A waveguide of width 4 with three bulges

x | 0 | 4 | 6 | 10 | 13 | 15 | 18 | 22 | 24 | 27 | 29 | 31 | 33
ceiling | 4 | 8 | 4 | 4 | 2 | 5 | 3 | 7 | 6 | 10 | 7 | 3 | 6
floor | 0 | 1 | 0 | 0 | 0 | 1 | 0 | 1 | 1 | 2 | 2 | 1 | 2

Two hard walls run straight between these heights, and level beyond them. Bound the eigenvalues λₙ of −∇² below the continuum.

Bounds are rounded outwards (lower ones down, upper ones up), and all levels with the potential V are rounded down. Gaps and percentages come from the printed numbers.

The continuum's edge is π²/16 = 0.6168503. A cross-section of width w costs at least V = π²/w², so the lowest level of −f″ + Vf is a lower bound. Trial states f(x) times the local transverse ground state instead see W = V + (π²(a² + ab + b²)/3 + (a − b)²/4)/w², where a and b are the floor's and ceiling's slopes. So every level of −f″ + Wf is an upper bound (Born–Huang).

x | w | a, b | Ww²
0 to 4 | 4 to 7 | 1/4, 1 | 23π²/16 + 9/64 = 14.33
4 to 6 | 7 to 4 | −1/2, −2 | 11π²/4 + 9/16 = 27.70
6 to 10 | 4 | 0, 0 | π² = 9.870
10 to 13 | 4 to 2 | 0, −2/3 | 31π²/27 + 1/9 = 11.44
13 to 15 | 2 to 4 | 1/2, 3/2 | 25π²/12 + 1/4 = 20.81
15 to 18 | 4 to 3 | −1/3, −2/3 | 34π²/27 + 1/36 = 12.46
18 to 22 | 3 to 6 | 1/4, 1 | 23π²/16 + 9/64 = 14.33
22 to 24 | 6 to 5 | 0, −1/2 | 13π²/12 + 1/16 = 10.75
24 to 27 | 5 to 8 | 1/3, 4/3 | 16π²/9 + 1/4 = 17.80
27 to 29 | 8 to 5 | 0, −3/2 | 7π²/4 + 9/16 = 17.83
29 to 31 | 5 to 2 | −1/2, −2 | 11π²/4 + 9/16 = 27.70
31 to 33 | 2 to 4 | 1/2, 3/2 | 25π²/12 + 1/4 = 20.81

At the energy edge − κ², the solution that decays on the left starts with f′/f = κ. By Sturm, a level lies lower exactly if f has a node or ends with f′/f < −κ. In unit steps, integrate with each step's least V at κ = 0.57, and with its largest W at κ = 0.2. The integration carries unrounded values.

to x | w there | least V | f′/f | largest W | f′/f
1 | 19/4 | 0.437 | 0.459 | 0.896 | 0.414
2 | 11/2 | 0.326 | 0.339 | 0.635 | 0.335
3 | 25/4 | 0.253 | 0.223 | 0.474 | 0.169
4 | 7 | 0.201 | 0.105 | 0.367 | −0.048
5 | 11/2 | 0.201 | 0.011 | 0.916 | 0.269
6 | 4 | 0.326 | 0.044 | 1.731 | 0.934
7 | 4 | 0.617 | 0.325 | 0.617 | 0.507
8 | 4 | 0.617 | 0.478 | 0.617 | 0.364
9 | 4 | 0.617 | 0.539 | 0.617 | 0.297
10 | 4 | 0.617 | 0.560 | 0.617 | 0.260
11 | 10/3 | 0.617 | 0.567 | 1.030 | 0.534
12 | 8/3 | 0.888 | 0.723 | 1.609 | 0.936
13 | 2 | 1.388 | 1.001 | 2.861 | 1.477
14 | 3 | 1.097 | 0.913 | 5.203 | 2.140
15 | 4 | 0.617 | 0.661 | 2.312 | 1.363
16 | 11/3 | 0.617 | 0.598 | 0.926 | 0.754
17 | 10/3 | 0.734 | 0.646 | 1.121 | 0.741
18 | 3 | 0.888 | 0.744 | 1.384 | 0.870
19 | 15/4 | 0.702 | 0.667 | 1.592 | 0.988
20 | 9/2 | 0.487 | 0.523 | 1.019 | 0.737
21 | 21/4 | 0.358 | 0.389 | 0.708 | 0.505
22 | 6 | 0.274 | 0.267 | 0.520 | 0.295
23 | 11/2 | 0.274 | 0.196 | 0.356 | 0.042
24 | 5 | 0.326 | 0.193 | 0.430 | −0.107
25 | 6 | 0.274 | 0.146 | 0.712 | 0.025
26 | 7 | 0.201 | 0.046 | 0.494 | −0.059
27 | 8 | 0.154 | −0.094 | 0.363 | −0.309
28 | 13/2 | 0.154 | −0.264 | 0.422 | −0.699
29 | 5 | 0.234 | −0.443 | 0.713 | −1.720
30 | 7/2 | 0.395 | −0.602 | 2.262 | node
31 | 2 | 0.806 | −0.332 | 6.926 | –
32 | 3 | 1.097 | 0.420 | 5.203 | –
33 | 4 | 0.617 | 0.517 | 2.312 | –

The first ends above −0.57 with no node, so no level is below 0.2919. The second has a node, so λ₁ ≤ 0.5769. These and finer steps give these levels, where with V only the first is a bound:

step | levels with V | with W
1 | 0.2947, 0.3738, 0.4871 | 0.5747
1/4 | 0.3250, 0.4038, 0.5277 | 0.5164
1/32 | 0.3349, 0.4141, 0.5407 | 0.5013, 0.61027

Cutting off a lead 1.5 widths down with a Robin wall of coefficient κ leaves a tail that costs at least its threshold minus κ². So λₙ is at least the smaller of that and the cut region's n-th level, which finite elements bound by Lehmann–Goerisch. The same functions, with tails that decay at the rate κ, give upper bounds. Binding is the edge minus the upper bound.

n | κ | lower | upper | binding/edge | gap/binding
1 | 0.4431 | 0.420414 | 0.420419 | 31.8% | 0.0025%
2 | 0.2951 | 0.529732 | 0.529739 | 14.1% | 0.0080%

Neumann cuts at x = 0 and 33 leave level 3 at or above 0.6277, so exactly two levels lie below the edge. Of the binding energies of the first two, in steps of 1/32, V gives 144% and 233%, and W gives 59% and 8%. The stepped V also has one spurious level.